The transverse-field Ising model on an 11-site fragment of the body-centred cubic lattice, at Γ = 1.5

With Pauli matrices on 11 sites, H = C − Γ Σ Xᵢ and C = Σ J ZᵢZⱼ over 16 bonds:
J = 1 on 1–3, 1–4, 2–5, 3–6, 3–7, 6–9, 8–11
J = −1 on 1–5, 2–4, 4–7, 5–7, 6–8, 7–8, 7–9, 7–10, 9–11
Bound the lowest energy E₀.

Bounds are rounded outwards (lower ones down, upper ones up), and the values g(b) are rounded down before they are summed. Errors come from the printed bounds.

C is least, −12, in 2 configurations, such as {1,5,6,7,8,10} down, which frustrates 4–7, 7–9. So −12 − 11×1.5 = −28.5 ≤ E₀ ≤ −16.5, the energy with every X = 1. Give each site half of its bonds' energy, of size at most ½Σ|J|. Xᵢ anticommutes with that, so E₀ ≥ −√(1.5² + 0.5²) − 2×√(1.5² + 1²) − 7×√(1.5² + 1.5²) − √(1.5² + 3²) ≥ −23.391.

No off-diagonal element is positive, so E₀ ≥ min Hψ/ψ over configurations, for any ψ > 0 (Barta). Take ψ = r^(C/2) with r = 0.76. If flipping site i raises C by 2bᵢ, then Hψ/ψ = Σ g(bᵢ) with g(b) = −b/2 − 1.5×0.76ᵇ, which is at least −3.29 at b = 6, −2.501 at 4, −2.159 at 3, −1.867 at 2, −1.64 at 1, −1.5 at 0, −1.474 at −1, −1.597 at −2, −1.918 at −3, −2.497 at −4, −4.785 at −6. The worst configuration at each value of C:
C | configurations | down spins of the worst | Hψ/ψ
−12 | 2 | {1,5,6,7,8,10} | 5g(3) + 3g(2) + 3g(1) ≥ −21.316
−10 | 16 | {1,4…8,10} | g(4) + 4g(3) + g(2) + 3g(1) + g(0) + g(−1) ≥ −20.898
−8 | 60 | {1,4…10} | g(6) + 3g(3) + 3g(1) + 2g(0) + 2g(−1) ≥ −20.635
−6 | 144 | {2,3,6} | g(6) + 2g(3) + 3g(1) + 2g(0) + 3g(−1) ≥ −19.95
−4 | 254 | {1,4,6,7,8,10} | 3g(3) + 2g(2) + 2g(1) + 2g(−1) + g(−2) + g(−3) ≥ −19.954
−2 | 352 | {1,4,5,6,8,10} | 2g(3) + g(2) + 4g(1) + g(0) + g(−1) + g(−3) + g(−4) ≥ −20.134
0 | 392 | {2,3,4,6,7} | 2g(3) + g(2) + 2g(1) + g(0) + 3g(−1) + g(−3) + g(−4) ≥ −19.802
2 | 352 | {1,3,5,6,7} | g(3) + g(2) + 3g(1) + g(0) + 2g(−1) + 2g(−3) + g(−4) ≥ −19.727
4 | 254 | {1,4,5,6,8,9,10} | 5g(1) + 2g(0) + g(−1) + 2g(−3) + g(−6) ≥ −21.295
6 | 144 | {2,3,6,7} | 3g(1) + 2g(0) + 3g(−1) + 2g(−3) + g(−6) ≥ −20.963
8 | 60 | {1,3,6,7} | 2g(1) + 2g(0) + 3g(−1) + 3g(−3) + g(−6) ≥ −21.241
10 | 16 | {1,3,4,6,7} | g(1) + g(0) + 3g(−1) + g(−2) + 4g(−3) + g(−4) ≥ −19.328
12 | 2 | {1,3,4,6,7,9} | 3g(−1) + 3g(−2) + 5g(−3) ≥ −18.803
So Barta's bound is E₀ ≥ −21.316.

The eigenvector certifies −19.23957 ≤ E₀ ≤ −19.23956. It has mean X ≈ 0.83, and weight ≈ 0.054 on the 2 minima of C. Optimized Barta and Rayleigh bounds, with sizes counted after symmetry, and errors from that upper end relative to the 2.73956 that it gains below −16.5:
  log ψ ∝ C (1 parameter): −21.308 (76%) and −19.117 (4.5%)
  a weight per bond (9 parameters): −20.643 (51%) and −19.140 (3.6%)
  + ZᵢZⱼ at distance 2 (22 parameters, 0.2 s): −19.670 (16%) and −19.227 (0.46%)
  + all ZᵢZⱼ (31 parameters, 0.1 s): −19.520 (10%) and −19.2344 (0.19%)
  + any function of each bᵢ (39 parameters, 0.3 s): −19.389 (5.5%) and −19.2374 (0.079%)
Minimizing ⟨H⟩ subject only to ⟨O†O⟩ ≥ 0 needs no enumeration. It gives −19.609 (13%; 100 moments) with O spanned by 1 and single Paulis, −19.609 (13%; 211 moments) with bond ZZ too and −19.261 (0.78%; 1253 moments, 1 s) with all bond strings.

The two simple lower bounds at other fields, each retuned, with wC shared out among the sites and the rest bounded by C's minimum:
Γ | w | anticommutation ≥ | r | Barta ≥ | E₀ ≤
0.25 | 0.2 | −13.90 | 0.53 | −12.80 | −12.19
1 | 0.75 | −19.57 | 0.7 | −17.29 | −15.21
3 | 1 | −37.09 | 0.8555 | −35.68 | −34.34
10 | 1 | −111.34 | 0.9516 | −110.85 | −110.40